Jaynes–Cummings–Hubbard model on the edge-centred triangular lattice at filling 1

Each site of the infinite edge-centred triangular lattice (a B site divides each bond of a triangular lattice of A sites) holds any number of photons a, and one two-level atom with lowering operator σ, so that n = a†a + σ†σ counts excitations. An A site (1/4 of all) has 6 neighbours, and a B site has 2 neighbours.
H = −Σ_⟨ij⟩ K_ij + Σ u_i, with K_ij = a_i†a_j + h.c. and u = −20σ†σ − 20(a†σ + σ†a).
Bound e, the lowest energy per site at mean density ⟨n⟩ = 1.

Bounds and percentage ranges are rounded outwards (lower ends down, upper ends up), and the tail's coefficients down. Gaps and other percentages come from the printed numbers.

Anderson's bound writes H as a sum of overlapping cluster Hamiltonians h, each at least its lowest level. A chemical potential handles the density: replacing u by v = u + 20n shifts e by 20. Each h conserves N = Σ n, so small N can be diagonalized (levels at or near the minimum are rounded down, to certified floors). For the tail of large N, h is bounded by a sum of one-site floors, since ±K_ij ≤ n_i + n_j, and a tangent to the lower polariton, −10 − √(100 + 400n), gives u ≥ −6889/252 − (400/63)n.
A bond, from A to B, has h = −K₁₂ + (1/6)v₁ + ½v₂. For N = 0…5 the lowest levels are 0, −6.216, −8.3259, −6.618, −4.644, −2.518, and none is below −0.291 from there to N = 8. For whole n the floor is (241/189)n − 4.5563 ≥ 1.2n − 4.5563 on A and (367/63)n − 13.669 ≥ 1.2n − 13.669 on B, so h ≥ 1.2N − 18.2253, which is at least −7.4253 from N = 9 on. So e ≥ −20 + 3/2 × (−8.3259) ≥ −32.489.

Trial states bound e from above. The best Gutzwiller product of one-site states that was found has n = 1 on A, and n = 1 on B. On-site energy −32.3607 and hopping 0 give e ≤ −32.360. Products of clusters of 2 and 1 sites, holding 1/6 of the bonds, give −32.367. Those of 4 sites, holding 1/2 of the bonds, give −32.382. A pair gas starts from n = 1 everywhere, each site in its lowest state, with energy −32.3607. Exciting a bond to the normalized first-order correction to its two sites costs Δ = 24.78, with matrix element τ = 0.8378. Let ψ be the square root of a distribution that excites disjoint bonds with weight y² each, y = 0.034. As ψ ≥ 0 and no off-diagonal element of H is positive, other hops can be dropped, and a bond that is excited with probability w adds at most w(Δ − 2τ/y). The monomer–dimer recursion gives w ≥ 0.001146. With 3/2 bonds per site that adds at most −0.0421, so e ≤ −32.402.

In the table, a cluster's bonds first have equal weights within a class, each with its share of its ends. Then each u, n and bond gets its own weight. The chemical potential is optimized for every entry. Sectors up to the listed N are certified one by one, on symmetric states, which hold the lowest level by Perron–Frobenius. An asterisk means that the tail's floor is reached, so a higher N could do better. Gaps from the reweighted bounds to −32.402 are relative to T = 0.0847, the size of the retained hopping energy in the pair gas.
clusters | sites | N ≤ | states in the largest sector | e ≥ (equal) | e ≥ (reweighted) | gap | seconds
bonds | 2 | 18 | 72 | −32.489 | −32.489 | 103% | 0.2
pairs of adjacent bonds | 3, 3 | 22 | 991 | −32.450 | −32.434* | 38% | 3

For the pairs of adjacent bonds, leaving the weights of n, of u or of the bonds unoptimized gives −32.446, −32.448 or −32.443. With all weights free, also making equivalent sites agree on every P(n) up to n = 4 gives −32.432. Thus −32.432 ≤ e ≤ −32.402, and the Gutzwiller bound is too high by 49% to 86% of T.

With the hopping scaled by s, using reweighted pairs of adjacent bonds (the Gutzwiller bound stays at −32.36):
s | e ≥
1/4 | −32.366
1/2 | −32.378
3/4 | −32.401 (limited by the tail)
5/4 | −32.477 (limited by the tail)
3/2 | −32.532 (limited by the tail)
2 | −32.681 (limited by the tail)
As e is concave in s, the true hopping energy at s = 1 is at least (−32.532 + 32.402)/0.5 = −0.26 and at most (−32.402 + 32.366)/0.75 = −0.048.